A two-electron quantum dot, between two solvable couplings

Two electrons in ℝ² have H = ½(p₁² + p₂² + r₁² + r₂²) + V in oscillator units, with V = 8/r at distance r. In effective atomic units that is ω = 1/64. E is the lowest level with relative angular momentum 5 (a triplet) and an unexcited centre of mass.

Bounds are rounded outwards (lower ones down, upper ones up), and λ's fraction of the way between the solvable couplings is rounded down. Relative errors come from the printed numbers.

Write the state as f(r) times the free r⁵ exp(−r²/4). On f, H = 7 + K + V, and means ⟨…⟩ have the weight r¹¹ exp(−r²/2). Here Krᵏ = k rᵏ − k(k + 10) rᵏ⁻². With V = λ/r and ε = E − 7, f = Σcₖrᵏ needs k(k + 10)cₖ = λcₖ₋₁ + (k − 2 − ε)cₖ₋₂, with c₀ = 1.

To end at degree 2 the series needs ε = 2, and then c₁ = (1/11)λ, c₂ = −1/12 + (1/264)λ² and c₃ = −(23/5148)λ + (1/10296)λ³. The largest zero of c₃, λ² = 46, λ ≈ 6.78233, gives the nodeless ground state f ≈ 1 + 0.6166r + 0.09091r².

To end at degree 3 the series needs ε = 3, and then c₁ = (1/11)λ, c₂ = −1/8 + (1/264)λ², c₃ = −(9/1144)λ + (1/10296)λ³ and c₄ = 1/448 − (5/24024)λ² + (1/576576)λ⁴. The largest zero of c₄, λ² = 60 + √2313, λ ≈ 10.3968, gives likewise f ≈ 1 + 0.9452r + 0.2844r² + 0.02736r³.

ε(λ) is concave, being a minimum of linear functions, and λ = 8 lies at least 0.33688 of the way from 6.78233 to 10.3968, so ε ≥ 2 + 0.33688 ≥ 2.3368. The two exact states, used as trial states, give the tangents 2 + 1.21767 × 0.28247 ≤ 2.3440 and 3 − 2.3968 × 0.27111 ≤ 2.3503, whose slopes are their means of 1/r. The chord can be rescaled. Give the first problem 0.67 of the relative kinetic energy and 0.639 of the trap, and the second the rest. They use 6.78233(0.67³ × 0.639)^¼ + 10.3968(0.33³ × 0.361)^¼ ≈ 7.9995 of λ, so ε ≥ 8√(0.67 × 0.639) + 9√(0.33 × 0.361) − 6 ≥ 2.34090.

At λ = 8 itself, take ε = 2.307, the best from a scan, and stop at degree 3, working with exact coefficients and rounding only for display:
f ≈ 1 + (8/11)r + 0.14630r² + 0.0056371r³
(K + V − 2.307)f ≈ 0.0001833r² + 0.003907r³.
Both are positive, so Barta gives ε ≥ 2.307.
With 2.515 and degree 2:
f ≈ 1 + (8/11)r + 0.13763r²
(K + V − 2.515)f ≈ −0.0007576r − 0.07088r².
Their signs differ everywhere, so the mean energy is lower and ε ≤ 2.515.

⟨Krᵏ⟩ = 0 and ⟨r⟩ = μ = (693/256)√(π/2) ≈ 3.392761 give ⟨r²⟩ = 12, ⟨r³⟩ = 13μ, ⟨r⁴⟩ = 168, ⟨r⁵⟩ = 195μ and ⟨r⁶⟩ = 2688. So Barta's unrounded f has ⟨f²⟩ ≈ 31.826, mean 2.307 + 0.0345685 and variance 0.000124. The series ends at degree 4 with one change of sign at λ ≈ 7.037, where the second level is therefore at least 4, and it rises with λ, so Temple subtracts 0.000124/(4 − 2.3415685).

Against the estimate ε ≈ 2.34150417 from 14 powers:
method | ε | relative error
chord | ≥ 2.3368 | 0.20%
rescaled chord | ≥ 2.34090 | 0.026%
series of degree 3 | ≥ 2.307 | 1.5%
Temple | ≥ 2.341493 | 0.00048%
better tangent | ≤ 2.3440 | 0.11%
series of degree 2 | ≤ 2.515 | 7.4%
mean of Barta's f | ≤ 2.341569 | 0.0028%
Hence 9.341493 ≤ E ≤ 9.341569.